Gap between bands −2 and −1 of a Dirac cone in a hexagonal superlattice with plane group p6mm

In the infinite plane, H = σ·p + U + mσz with p = −i∇ and

U = 0
m = 0.5 − 0.1 C₁
C₁ = cos x + cos y + cos(x − y)

The coordinates are the phases of the reciprocal basis vectors b₁ and b₂, the second anticlockwise of the first, and energies are in units of ħ|b₁| times the cone's velocity. Reciprocal vectors G = (h, j) have integer entries, and |G|² = h² + hj + j². Number the bands in order as …, −1, 1, …, continuing from the bare cones. Bound Δ = min E₋₁(k) − max E₋₂(k).

Bounds, including those on ‖W‖ and |k| below, are rounded outwards (lower ones down, upper ones up). Percentages and bounds on Δ come from the printed numbers.

Subdivision and term-by-term estimates bound the two entries of W = U + mσz: 0.2 ≤ 0.5 − 0.1 C₁ ≤ 0.66 and −0.66 ≤ −0.5 + 0.1 C₁ ≤ −0.2. So ‖W‖ ≤ 0.66.

H has no lowest level, so a truncated matrix A gives no bound by itself. In the window |E| < 1.3, and for |k| ≤ 0.578, an omitted wave keeps a margin d = |G| − 0.578 − 0.66 − 1.3. If every d is positive, the omitted block of H − E has an inverse between ±1/d, even while W is being switched on. So by the Schur complement, with N states kept, bands −2 and −1 lie between levels N/2 − 1 and N/2 of A − R and the same levels of A + R, where R = Σ W|p⟩⟨p|W/d over the omitted states. A bound counts only if it falls inside the window. Where a coarse search puts the edges:

states | least d | E₋₂ at M, in A | certified | E₋₁ at K, in A | certified
14 | (√3 − 0.578) − 1.96 ≈ −0.806 | −0.75539 | no bound | −0.66983 | no bound
38 | (√7 − 0.578) − 1.96 ≈ 0.108 | −0.75453 | [−0.75474, −0.75428] | −0.66884 | [−0.66920, −0.66841]
86 | (√13 − 0.578) − 1.96 ≈ 1.068 | −0.754534 | [−0.754535, −0.754534] | −0.668854 | [−0.668854, −0.668853]

In A, E₋₂ is too low with 14 states, and E₋₁ is too low with 14 states and too high with 38 states. The lattice's symmetries, with the spin turned to match and time reversed for each reflection, leave 1/12 of the zone, a triangle with corners Γ = (0, 0), M = (1/2, 0) and K = (1/3, 1/3).

k | bare cones | E₋₂ | E₋₁
Γ | −1.000, 0 | [−1.0676, −1.0675] | [−0.4850, −0.4849]
M | −0.500, −0.500 | [−0.7546, −0.7545] | [−0.6402, −0.6401]
K | −0.577, −0.577 | [−0.7919, −0.7918] | [−0.6689, −0.6688]

A is affine in k. On a triangle, the top Ritz value of A + R in the centre's states up to band −2 is convex, and so greatest at a corner. Six triangles give E₋₂ ≤ −0.7348:

corners | top Ritz value there
Γ, (1/4, 0), (1/6, 1/6) | −1.0586, −0.8927, −0.8795
(1/6, 1/6), (1/3, 1/12), K | −0.8722, −0.8028, −0.7460
(1/4, 0), (1/3, 1/12), (1/6, 1/6) | −0.8919, −0.8044, −0.8825
(1/4, 0), (3/8, 0), (1/3, 1/12) | −0.8917, −0.8045, −0.8055
(1/3, 1/12), M, K | −0.7899, −0.7389, −0.7626
(3/8, 0), M, (1/3, 1/12) | −0.8031, −0.7348, −0.8045

For E₋₁, add to A − R a large multiple of the projector on the centre's states up to band −2. By its rank, the least eigenvalue is still at most the level that bounds E₋₁. That is concave, and so least at a corner. Six triangles give E₋₁ ≥ −0.6891:

corners | least eigenvalue there
Γ, M, (1/6, 1/6) | −0.4898, −0.6809, −0.5585
(1/6, 1/6), (1/3, 1/12), (1/4, 1/4) | −0.5599, −0.6037, −0.6316
(1/4, 1/4), (1/3, 1/12), (1/3, 5/24) | −0.6298, −0.6047, −0.6482
(1/4, 1/4), (1/3, 5/24), K | −0.6356, −0.6470, −0.6863
(1/3, 1/12), (5/12, 1/6), K | −0.6212, −0.6572, −0.6891
(1/3, 1/12), M, (5/12, 1/6) | −0.6164, −0.6472, −0.6590

Conversely, E₋₂ ≥ −0.754535 at M and E₋₁ ≤ −0.668853 at K, so Δ ≤ 0.085682. The slack is the distance to that, as a share of its size. Now bisect the worst cell repeatedly, each half keeping its parent's bound if that is better.

triangles | max E₋₂ ≤ | min E₋₁ ≥ | Δ ≥ | slack | time
6 + 6 | −0.7348 | −0.6891 | 0.0457 | 47% | 0.2 s
24 + 24 | −0.75426 | −0.66900 | 0.08526 | 0.49% | 0.8 s
100 + 24 | −0.75453 | −0.66900 | 0.08553 | 0.18% | 2.1 s

So 0.08553 ≤ Δ ≤ 0.085682. Discarding the cells whose bounds rule them out puts the maximum within 0.00057 of M and the minimum within 0.016 of K, up to symmetry, so the gap is indirect.